Casimir bounds for Mn₁₁ as an 11-site fragment of the kagome lattice

Sites 1, 2, 6, 9, 10, 11 are Mn³⁺ (s = 2); sites 3, 5 are Mn²⁺ (s = 5/2); sites 4, 7, 8 are Mn⁴⁺ (s = 3/2). H = Σ J Sᵢ·Sⱼ over 14 bonds (model values, cm⁻¹):
J = 40 on 2–4, 6–7, 7–8, 7–10, 8–9, 8–11
J = 20 on 1–2, 6–10, 9–11
J = 10 on 2–3
J = −4 on 3–4, 4–5, 5–7, 5–8
Bound E₀, the lowest of its 3.6×10⁷ energies, by splitting H into solvable pieces.

Bounds are rounded outwards (lower ones down, upper ones up). Gaps, the slack and its shares come from the printed numbers.

If H is a sum of pieces, E₀ is at least the sum of their lowest eigenvalues. S(A) sums the spins on the sites A, so S(A)² = Σ s(s+1) + 2Σ Sᵢ·Sⱼ. Two such spins of sizes a and b, coupled to c (written a ⊗ b → c), have S(A)·S(B) = [c(c+1) − a(a+1) − b(b+1)]/2. Images are under the 8 symmetries generated by (9 11) and (6 9)(7 8)(10 11).

Minimizing each bond, E₀ ≥ −3×20×2×(2 + 1) − 10×2×(5/2 + 1) − 5×40×(3/2)×(2 + 1) − 4×4×(3/2)×(5/2) − 40×(3/2)×(3/2 + 1) = −1540. That would need S₂·S(1,3,4) = −6 − 7 − 4.5 = −17.5, below its minimum −14.

A star is a site with some of its neighbours. A linear program shares the couplings among stars:
  10 S₂·S(1,3,4) ≥ −10×2×(6 + 1) = −140
  20 S₇·S(6,8,10) ≥ −20×(3/2)×(11/2 + 1) = −195; likewise S₈·S(7,9,11)
  10 S₂·S(1,4) ≥ −10×2×(7/2 + 1) = −90
  10 S₆·S(7,10) ≥ −10×2×(7/2 + 1) = −90; likewise S₉·S(8,11), S₁₀·S(6,7) and S₁₁·S(8,9)
  10 S₇·S(6,10) ≥ −10×(3/2)×(4 + 1) = −75; likewise S₈·S(9,11)
  20 S₂·S₄ ≥ −20×(3/2)×(2 + 1) = −90
  −4 S₃·S₄ ≥ −4×(5/2)×(3/2) = −15
  −4 S₄·S₅ ≥ −4×(3/2)×(5/2) = −15
  −4 S₅·S₇ ≥ −4×(5/2)×(3/2) = −15; likewise S₅·S₈
Pairs in several pieces get their full J: 2×10 = 20 on 1–2, 6–10; 20 + 2×10 = 40 on 2–4, 6–7; 2×20 = 40 on 7–8 (and pairs equivalent by symmetry). So E₀ ≥ −140 − 2×195 − 90 − 4×90 − 2×75 − 90 − 15 − 15 − 2×15 = −1280. No weights do better: ⟨Sᵢ·Sⱼ⟩ = −4.5 on 1–2, 2–4; −5 on 2–3; 3.75 on 3–4, 4–5, 5–7, 5–8; −3.75 on 6–7, 7–10, 8–9, 8–11; −5.25 on 6–10, 9–11; −2.25 on 7–8 obeys all such inequalities at this energy. But it makes S(6,7,10)² = 15.75 + 2×(−2×3.75 − 5.25) = −9.75, below its minimum 0.75.

Adding triangles:
  10 S₂·S(1,3,4) ≥ −10×2×(6 + 1) = −140
  20 S₇·S(6,8,10) ≥ −20×(3/2)×(11/2 + 1) = −195; likewise S₈·S(7,9,11)
  10 S₂·S(1,4) ≥ −10×2×(7/2 + 1) = −90
  10 S(6,7,10)² ≥ 10×(1/2)×(3/2) = 7.5; likewise S(8,9,11)²
  20 S₂·S₄ ≥ −20×(3/2)×(2 + 1) = −90
  −4 S₃·S₄ ≥ −4×(5/2)×(3/2) = −15
  −4 S₄·S₅ ≥ −4×(3/2)×(5/2) = −15
  −4 S₅·S₇ ≥ −4×(5/2)×(3/2) = −15; likewise S₅·S₈
Pairs in several pieces get their full J: 2×10 = 20 on 1–2; 20 + 2×10 = 40 on 2–4; 2×20 = 40 on 6–7, 7–8 (and pairs equivalent by symmetry). Subtract the squares' s(s+1) terms, 40×6 + 20×3.75 = 315. So E₀ ≥ −140 − 2×195 − 90 + 2×7.5 − 90 − 15 − 15 − 2×15 − 315 = −1070.

S(A)², S(B)² and S(A)·S(B) commute, so mixed pieces are solvable too, bonded or not:
  10 S₂·S(1,3,4) ≥ −10×2×(6 + 1) = −140
  (105/4) S₇·S(6,8,10) + (35/8) S(6,8,10)² is least at 3/2 ⊗ 9/2 → 3: (105/4)×(−33/4) + (35/8)×(99/4) = −3465/32 [2 images]
  −(35/4) S₇·S(8,9,11) + (35/8) S(8,9,11)² is least at 3/2 ⊗ 3/2 → 3: −(35/4)×(9/4) + (35/8)×(15/4) = −105/32 [2 images]
  10 S₂·S(1,4) ≥ −10×2×(7/2 + 1) = −90
  −4 S₅·S(7,8) + (5/2) S(7,8)² is least at 5/2 ⊗ 2 → 9/2: −4×5 + (5/2)×6 = −5
  5 S₇·S(6,10) + (5/4) S(6,10)² is least at 3/2 ⊗ 3 → 3/2: 5×(−6) + (5/4)×12 = −15 [2 images]
  20 S₂·S₄ ≥ −20×(3/2)×(2 + 1) = −90
  −4 S₃·S₄ ≥ −4×(5/2)×(3/2) = −15
  −4 S₄·S₅ ≥ −4×(3/2)×(5/2) = −15
Pairs in several pieces get their full J: 2×10 = 20 on 1–2; 20 + 2×10 = 40 on 2–4; 105/4 + 35/4 + 5 = 40 on 6–7; 35/4 − 35/4 = 0 on 6–8; 2×35/4 + 5/2 = 20 on 6–10; 2×105/4 + 5 − 2×35/4 = 40 on 7–8 (and pairs equivalent by symmetry). Subtract the squares' s(s+1) terms, 40×6 + (45/2)×(15/4) = 2595/8. So E₀ ≥ −140 − 2×3465/32 − 2×105/32 − 90 − 5 − 2×15 − 90 − 15 − 15 − 2595/8 = −1865/2.

Any state's mean energy bounds E₀ from above. A collinear state with 2, 6, 8, 10 down frustrates 5–8, 6–10, 9–11 and gives −5×120 − 90 − 80 − 50 − 3×15 + 15 + 2×80 = −690. In a coupled state Sᵢ acts as gᵢS(A) (projection theorem), with g = 1 at first. Joining A to B adds the energy K times the product S(A)·S(B), where K = Σ J gᵢgⱼ over the bonds between them:
  Align S(1,3,4) to 6: g = 1/4 for s = 3/2, 1/3 for s = 2 and 5/12 for s = 5/2, inner bonds −4×3.75 = −15.
  S₉ with S₁₁, 2 ⊗ 2 → 3: product (12 − 6 − 6)/2 = 0, K = 20, energy 0; g scales by 1/2 and 1/2.
  S₆ with S₁₀, 2 ⊗ 2 → 3: product (12 − 6 − 6)/2 = 0, K = 20, energy 0; g scales by 1/2 and 1/2.
  S₇ with S(9,11), 3/2 ⊗ 3 → 9/2: product (24.75 − 3.75 − 12)/2 = 4.5, K = 0, energy 0; g scales by (3.75 + 4.5)/24.75 = 1/3 and 2/3.
  S(6,10) with S₈, 3 ⊗ 3/2 → 9/2: product (24.75 − 12 − 3.75)/2 = 4.5, K = 0, energy 0; g scales by (12 + 4.5)/24.75 = 2/3 and 1/3.
  S(6,8,10) with S(7,9,11), 9/2 ⊗ 9/2 → 0: product (0 − 24.75 − 24.75)/2 = −24.75, K = 5×40×(1/3)×(1/3) = 200/9, energy −550.
  S(1,3,4) with S₂, 6 ⊗ 2 → 4: product (20 − 42 − 6)/2 = −14, K = 20×(1/3) + 10×(5/12) + 40×(1/4) = 125/6, energy −875/3; g scales by (42 − 14)/20 = 7/5 and −2/5.
  S(1,2,3,4) with S₅, 4 ⊗ 5/2 → 13/2: product (48.75 − 20 − 8.75)/2 = 10, K = −4×(7/20) = −1.4, energy −14.
So E₀ ≤ −15 − 550 − 875/3 − 14 = −2612/3, with S = 13/2 carried by S(1…5).

method | certified E₀ | relative gap to −886.24
14 bonds | ≥ −1540.00 | 74%
+ 39 stars | ≥ −1280.00 | 44%
+ 4 triangles | ≥ −1070.00 | 21%
12 pieces as above | ≥ −932.50 | 5.2%
SDP, ⟨O†O⟩ ≥ 0 for O linear in the spins (25 moments, <0.1 s) | ≥ −1119.77 | 26%
SDP, O quadratic (478 moments, 0.4 s) | ≥ −890.26 | 0.45%
collinear | ≤ −690.00 | 22%
coupled | ≤ −870.66 | 1.8%
matrix-product state (51 multiplets kept, S = 13/2, 3 s) | ≤ −886.24 | 0

Uncertified ⟨Sᵢ·Sⱼ⟩, averaged over images, in the matrix-product state (coupled state in brackets): −4.66 (−4.67) on 1–2, −5.09 (−5.83) on 2–3, −3.93 (−3.50) on 2–4, 3.54 (3.75) on 3–4, 3.24 (3.50) on 4–5, 0.20 (0.00) on 5–7, −2.89 (−2.75) on 6–7, 0.00 (0.00) on 6–10, −2.33 (−2.75) on 7–8. The last split's slack, −886.24 + 932.5 = 46.26, divides among its pieces by how far their means in that state (from unrounded correlations) exceed their minima:
piece | mean | minimum | share with images
20 S₂·S₄ | −78.6 | −90 | 25%
−4 S₅·S(7,8) + 2.5 S(7,8)² | 5.5 | −5 | 23%
−8.75 S₇·S(8,9,11) + 4.375 S(8,9,11)² | 0.4 | −105/32 | 16%
26.25 S₇·S(6,8,10) + 4.375 S(6,8,10)² | −106.0 | −3465/32 | 10%
10 S₂·S(1,4) | −85.9 | −90 | 9%
10 S₂·S(1,3,4) | −136.8 | −140 | 7%
5 S₇·S(6,10) + 1.25 S(6,10)² | −13.9 | −15 | 5%
−4 S₄·S₅ | −13.0 | −15 | 4%
−4 S₃·S₄ | −14.18 | −15 | 2%
Rounding makes the shares total 101%.